Lattice gas on the breathing pyrochlore lattice, with V₁, V₂, V₄ and V₄′

The infinite breathing pyrochlore lattice has sites (0,0,0), (2,2,0), (2,0,2), (0,2,2), repeated with periods (5,5,0), (5,0,5) and (0,5,5), with metric R² = x² + y² + z². Each site has an occupation n = 0 or 1, and H = Σ V nᵢnⱼ, counting each pair once, with couplings labelled by symmetry class.

class | R² | example | pairs per site
1 | 8 | (0,0,0) to (2,2,0) | 3/2
2 | 18 | (−3,−3,0) to (0,0,0) | 3/2
4 | 50 | (0,0,0) to (−5,5,0) | 3
4′ | 50 | (0,0,0) to (5,5,0) | 3

Bound the least energy per site E₀ at each density θ from 0 to 1/2, for (V₁, V₂, V₄, V₄′) = (20, 6, 3, 2), (4, 1, 1, 1), (12, −4, 1, 1) and (6, −3, −2, −2).

With spatial averages θ = ⟨n⟩ and P = ⟨nᵢnⱼ⟩, the energy per site is E = (3/2)V₁P₁ + (3/2)V₂P₂ + 3V₄P₄ + 3V₄′P₄′. An inequality that holds in every state of a small cluster can be averaged over all the cluster's symmetry images. That makes it a linear constraint on these moments in any configuration, periodic or not. Below, a, b, c, … are the values on a cluster's sites, in order, and brackets give the classes of their pairs. Coexisting domains of two structures attain the chord between their points (θ, E). Kanamori's method proves a chord to be E₀ by writing E minus the chord as a sum of nonnegative terms.

For (20, 6, 3, 2), E = 30P₁ + 9P₂ + 9P₄ + 6P₄′. A search of periodic cells suggests these structures, with moments (θ, P₁, P₂, P₄, P₄′):
I: the empty lattice; (0, 0, 0, 0, 0); E = 0
II: particles only at (2,5,−3), (0,0,0), (5,−3,2), (−3,2,5), with periods (10,0,0), (0,10,0), (0,0,10) (16-site cell, space group P2₁3); (1/4, 0, 0, 0, 0); E = 0
III: particles only at (2,0,−8), (5,2,−3), (7,−3,0), (0,0,0), (−8,2,0), (12,2,0), (5,5,0), (0,−8,2), (0,2,2), (−3,5,2), (−3,0,7), (0,0,10), with periods (5,5,10), (−5,10,5), (10,10,−10) (36-site cell, space group P3₂); (1/3, 1/18, 1/18, 0, 1/9); E = 17/6
IV: particles only where 2x + y ≡ 0, 1, 2, 9 mod 10 (8-site cell, space group C222₁); (1/2, 1/6, 1/6, 1/6, 1/6); E = 9

Chord I–II is exact, as E = 30P₁ + 9P₂ + 9P₄ + 6P₄′ ≥ 0.
On the regular tetrahedron a (0,0,0), b (−5,5,0), c (−5,0,5), d (0,5,5) [ab, ac, bc in class 4; ad, bd, cd in 4′], the integer N = a+b+c+d has ⟨N⟩ = 4θ and ⟨N²⟩ = 4θ + 6P₄ + 6P₄′, so (N−1)(N−2) ≥ 0 gives L₁ = 1 − 4θ + 3P₄ + 3P₄′ ≥ 0.
On the regular tetrahedron a (0,−3,−3), b (−3,0,−3), c (−3,−3,0), d (0,0,0) [all pairs in class 2], N = a+b+c+d has ⟨N⟩ = 4θ and ⟨N²⟩ = 4θ + 12P₂, so (N−1)(N−2) ≥ 0 gives L₂ = 1 − 4θ + 6P₂ ≥ 0.
On the regular tetrahedron a (0,0,0), b (2,2,0), c (2,0,2), d (0,2,2) [all pairs in class 1], N = a+b+c+d has ⟨N⟩ = 4θ and ⟨N²⟩ = 4θ + 12P₁, so (N−1)(N−2) ≥ 0 gives L₃ = 1 − 4θ + 6P₁ ≥ 0.
Chord II–III is exact, as E − (34θ − 17/2) = 2L₁ + (3/2)L₂ + 5L₃ + 3P₄ ≥ 0.
On (0,0,0), (−5,5,0), (−5,0,5) [all pairs in class 4], (a+b+c−1)(a+b+c−2) ≥ 0 gives L₄ = 1 − 3θ + 3P₄ ≥ 0.
Chord III–IV is exact, as E − (37θ − 19/2) = 2L₁ + (3/2)L₂ + 5L₃ + L₄ ≥ 0.

So at chemical potential μ the ground state has θ = 1/4 for 0 < μ < 34 and θ = 1/3 for 34 < μ < 37. A linear program at fixed θ also bounds E₀, starting from the range that the one-site moment leaves each term alone (Fréchet's inequalities). The table gives its bound at the θ of II, III and IV as larger clusters are admitted, and the worst gap there, relative to the 9/2 by which IV beats a random arrangement with the same θ, which has E = 27/2.

θ | 1/4 | 1/3 | 1/2 | gap
each term alone (Fréchet) | 0 | 0 | 0 | 200%
plus L on ≤ 3 sites | 0 | 0 | 3/2 | 167%
plus L on ≤ 4 sites | 0 | 17/6 | 9 | 0

For (4, 1, 1, 1), E = 6P₁ + (3/2)P₂ + 3P₄ + 3P₄′. The candidates are:
I: θ = 0, E = 0
II: θ = 1/4, E = 0
IV: θ = 1/2, E = 9/4

Chord I–II is exact, as E = 6P₁ + (3/2)P₂ + 3P₄ + 3P₄′ ≥ 0.
Chord II–IV is exact, as E − (9θ − 9/4) = L₁ + (1/4)L₂ + L₃ ≥ 0.
So θ = 1/4 for 0 < μ < 9. At θ = 1/2 the linear program's bound, with Fréchet's inequalities always kept, drops from 9/4 to 7/4 without L₁, 2 without L₂ and 5/4 without L₃. No other single L matters there.

For (12, −4, 1, 1), E = 18P₁ − 6P₂ + 3P₄ + 3P₄′. The candidates are:
I: θ = 0, E = 0
V: particles only at (0,−3,−3), (−3,0,−3), (−3,−3,0), (0,0,0), with periods (10,0,0), (0,10,0), (0,0,10) (16-site cell, space group P-43m); (1/4, 0, 1/4, 0, 0); E = −3/2
VI: particles only where y ≡ 0, 7 mod 10 (8-site cell, space group P-4m2); (1/2, 1/6, 1/2, 1/6, 1/6); E = 1

On (−3,−3,0), (0,0,0) [in class 2], L₅ = ⟨a(1−b)⟩ = θ − P₂ ≥ 0.
Chord I–V is exact, as E + 6θ = 6L₅ + 18P₁ + 3P₄ + 3P₄′ ≥ 0.
Chord V–VI is exact, as E − (10θ − 4) = L₁ + 3L₃ + 6L₅ ≥ 0.
So θ = 1/4 for −6 < μ < 10. At θ = 1/2 the linear program's bound drops from 1 to 1/2 without L₁ and −2 without L₃. No other single L matters there.

For (6, −3, −2, −2), E = 9P₁ − (9/2)P₂ − 6P₄ − 6P₄′. The candidates are:
I: θ = 0, E = 0
VII: particles only where x + z ≡ 4 mod 5 (4-site cell, space group R3m); (1/4, 0, 0, 1/4, 1/4); E = −3
VIII: particles only where x ≡ 2 mod 5 (4-site cell, space group Imm2); (1/2, 1/6, 1/6, 1/2, 1/2); E = −21/4

On (−3,−3,0), (0,0,0), (2,2,0) [bc in 1; ab in 2; ac in 4′], (b+c−a)(b+c−a−1) ≥ 0 gives L₆ = θ + P₁ − P₂ − P₄′ ≥ 0.
On a (−5,2,−3), b (−5,5,0), c (0,0,0), d (0,2,2) [cd in 1; ab in 2; bc, da in 4], one of a = b, b = c, c ≠ d, d = a must fail. Their failure rates obey (2θ − 2P₂) + 2(2θ − 2P₄) + (1 − 2θ + 2P₁) ≥ 1, or L₇ = 2θ + P₁ − P₂ − 2P₄ ≥ 0.
Chord I–VII is exact, as E + 12θ = 6L₆ + 3L₇ + (9/2)P₂ ≥ 0.
Chord VII–VIII is exact, as E − (−9θ − 3/4) = (3/4)L₂ + 6L₆ + 3L₇ ≥ 0.
So θ = 1/4 for −12 < μ < −9. At θ = 1/2 the linear program's bound drops from −21/4 to −23/4 without L₆. No other single L matters there.

The searches whose results were kept took 0.06 s, with candidate clusters and inequalities already listed.